The 5dπ level of FO¹⁶⁺ at R = 0.6 bohr

An electron in ℝ³ has H = −½Δ − 9/r_A − 8/r_B in atomic units, with A and B fixed 0.6 apart. In ξ = (r_A+r_B)/0.6 and η = (r_B−r_A)/0.6, 5dπ has axial angular momentum m = 1, 2 nodes in ξ and one node in η. We enclose the 5dπ eigenvalue E.

Bounds are rounded outwards (lower ones down, upper ones up). Gaps and percentages come from the printed numbers, unless stated otherwise.

At R = 0 the level is the 5d state of charge 17, at −289/50. 4pπ and 5dπ never cross, so at large R they end at −81/32 (n = 4 on A) and −2 (n = 4 on B), 5dπ with parabolic numbers n₁ = 2, n₂ = 0.

With E = −(50/9)p², 2r_Ar_B(H−E) splits into
X = −∂(ξ²−1)∂ + 1/(ξ²−1) + p²(ξ²−1) − 10.2ξ on ξ > 1 and Y = −∂(1−η²)∂ + 1/(1−η²) + p²(1−η²) − 0.6η on |η| < 1.
Let α be X's third eigenvalue, and β Y's second. Both grow with p, and they cancel at the p of 5dπ. So any p and λ with α ≥ λ ≥ −β prove E ≥ −(50/9)p², and the reverse inequalities prove the reverse.

For a lower bound take p = 1.025 and λ = −6.5, and put ν = 10.2/2p = 204/41 and x = 2.05(ξ−1). Expand in Laguerre functions, f = √x e^(−x/2) Σ cₖLₖ⁽¹⁾(x), whose squared norms go as the binomials C(k+1,1). X is the diagonal 4.1(k+1) − ν(ν−1) − 10.2, plus D†D with D = x d/dx + x/2 − 163/41, minus 1.025/(x+4.1). D†D is a sum of squares that link neighbouring k. The last term is −1/4 plus more squares, since f²x/(x+4.1) is the minimum of (f−d)² + xd²/4.1 over a second series d with coefficients dₖ. Dropping the squares that reach k ≥ 5 can only lower X + 6.5. It leaves a diagonal tail ≥ 0.868 and this form, exact in the proof and rounded here:
−19.63c₀² − 31.06c₁² − 34.29c₂² − 29.32c₃² − 16.16c₄² + (3.476c₀ + 2c₁)² + 2(2.476c₁ + 3c₂)² + 3(1.476c₂ + 4c₃)² + 4(0.4756c₃ + 5c₄)² + 0.25(c₀ − d₀)² + 0.5(c₁ − d₁)² + 0.75(c₂ − d₂)² + (c₃ − d₃)² + 1.25(c₄ − d₄)² + 0.1220(d₀ − d₁)² + 0.3659(d₁ − d₂)² + 0.7317(d₂ − d₃)² + 1.220(d₃ − d₄)².
Gaussian elimination, here and below on the exact form, gives the pivots 0.372 (d₀), −7.47 (c₀), 0.949 (d₁), −8.19 (c₁), 1.71 (d₂), 17.2 (c₂), 2.62 (d₃), 2.22 (c₃), 1.88 (d₄), 44.3 (c₄). Each negative one counts an eigenvalue under λ, and with 2 negative pivots, α ≥ −6.5.

On series Σ (2l+1)uₗPₗ⁽¹⁾(η) of associated Legendre functions, Y − 6.5 has the form Σ C(l+1,2)[(2l+1)(l²+l−7.1)uₗ² + 0.6(l+2)(uₗ−uₗ₊₁)² + 1.050625(l+2)(l+3)(uₗ−uₗ₊₂)²/(2l+3)]. Dropping the squares that reach l ≥ 6 leaves a tail ≥ 34.9 and this symmetric 5×5 band matrix:
l | diagonal | to l+1 | to l+2 | pivot
1 | −10.98 | −1.8 | −2.522 | −11.0
2 | 1.505 | −7.2 | −9.005 | 1.80
3 | 254.5 | −18 | −21.01 | 230
4 | 1224 | −36 | – | 1167
5 | 3836 | – | – | 3832
With one negative pivot, β ≥ 6.5 and E ≥ −(50/9)(1.025)² ≥ −5.84.

For an upper bound keep every square, but set the coefficients with k ≥ 5 or l ≥ 6 to zero, which can only raise α and β. At p = 1.015, λ = −6.7 and ν = 1020/203, X + 6.7 gives
−19.91c₀² − 31.70c₁² − 35.38c₂² − 30.93c₃² − 18.36c₄² + (3.525c₀ + 2c₁)² + 2(2.525c₁ + 3c₂)² + 3(1.525c₂ + 4c₃)² + 4(0.5246c₃ + 5c₄)² + 5(−0.4754c₄)² + 0.25(c₀ − d₀)² + 0.5(c₁ − d₁)² + 0.75(c₂ − d₂)² + (c₃ − d₃)² + 1.25(c₄ − d₄)² + 0.1232(d₀ − d₁)² + 0.3695(d₁ − d₂)² + 0.7389(d₂ − d₃)² + 1.232(d₃ − d₄)² + 1.847d₄²,
with pivots 0.373 (d₀), −7.41 (c₀), 0.953 (d₁), −8.10 (c₁), 1.72 (d₂), 17.9 (c₂), 2.64 (d₃), 0.364 (c₃), 3.61 (d₄), −226 (c₄), so α < −6.7. Y − 6.7 gives Σ C(l+1,2)[(2l+1)(l²+l−7.3)uₗ² + 0.6(l+2)(uₗ−uₗ₊₁)² + 1.030225(l+2)(l+3)(uₗ−uₗ₊₂)²/(2l+3)]:
l | diagonal | to l+1 | to l+2 | pivot
1 | −11.63 | −1.8 | −2.473 | −11.6
2 | −1.670 | −7.2 | −8.831 | −1.39
3 | 245.7 | −18 | −20.60 | 280
4 | 1245 | −36 | – | 1299
5 | 3932 | – | – | 3929
With 2 negative pivots, β < 6.7 and E < −5.72.

Keeping N Laguerre and L Legendre terms, and tuning p, gives these bounds on E. The spreads are the distances between the two bounds on α, and on β, at the true p.
N | L | α spread | β spread | lower | upper | gap/(−E) | time
0 | 0 | – | – | −9.81 | none | – | 4 ms
4 | 3 | 4 | 0.6 | −6.57 | −5.75 | 14% | 5 ms
5 | 5 | 0.001 | 0.0002 | −5.77926 | −5.77882 | 0.0076% | 5 ms
6 | 7 | 7×10⁻⁵ | 7×10⁻⁹ | −5.779163 | −5.779137 | 0.00045% | 8 ms
8 | 7 | 1×10⁻⁶ | 7×10⁻⁹ | −5.77915711 | −5.77915669 | 7.3×10⁻⁶% | 8 ms
The first row, with no squares, solves 12p + 5.1/p − 26.01/p² = 5.05. With long cuts but one whole group of squares omitted, the bound is −9.08 without D†D (57% too low), −6.00 without p²(1−η²) (3.8% too low), −5.99 without 0.6(1−η) (3.6% too low) and −5.812 without the differences of the dₖ (0.57% too low).

Uncertified, the eigenfunctions of X and Y for 5dπ have ⟨ξ⟩ = 3.242, ⟨ξ²⟩ = 16.84, ⟨η⟩ = −0.021 and ⟨η²⟩ = 0.435. So ⟨1/r_A⟩ = (10/3)(3.242 − 0.021)/(16.84 − 0.435) = 0.654, ⟨1/r_B⟩ = (10/3)(3.242 + 0.021)/(16.84 − 0.435) = 0.663. Their unrounded values give ⟨−½Δ⟩ = 5.42 and, by the virial theorem, dE/dR = 0.61.

Changing B's charge at R = 0.6, cuts that reach a gap of 0.01% before rounding give:
Z_B | p | N | L | E
0 | 0.54 | 8 | 5 | [−1.6202, −1.6199]
2 | 0.66 | 7 | 5 | [−2.4261, −2.4259]
4 | 0.78 | 6 | 5 | [−3.3942, −3.3940]
6 | 0.90 | 6 | 5 | [−4.5168, −4.5166]
8 | 1.0 | 5 | 5 | [−5.7793, −5.7788]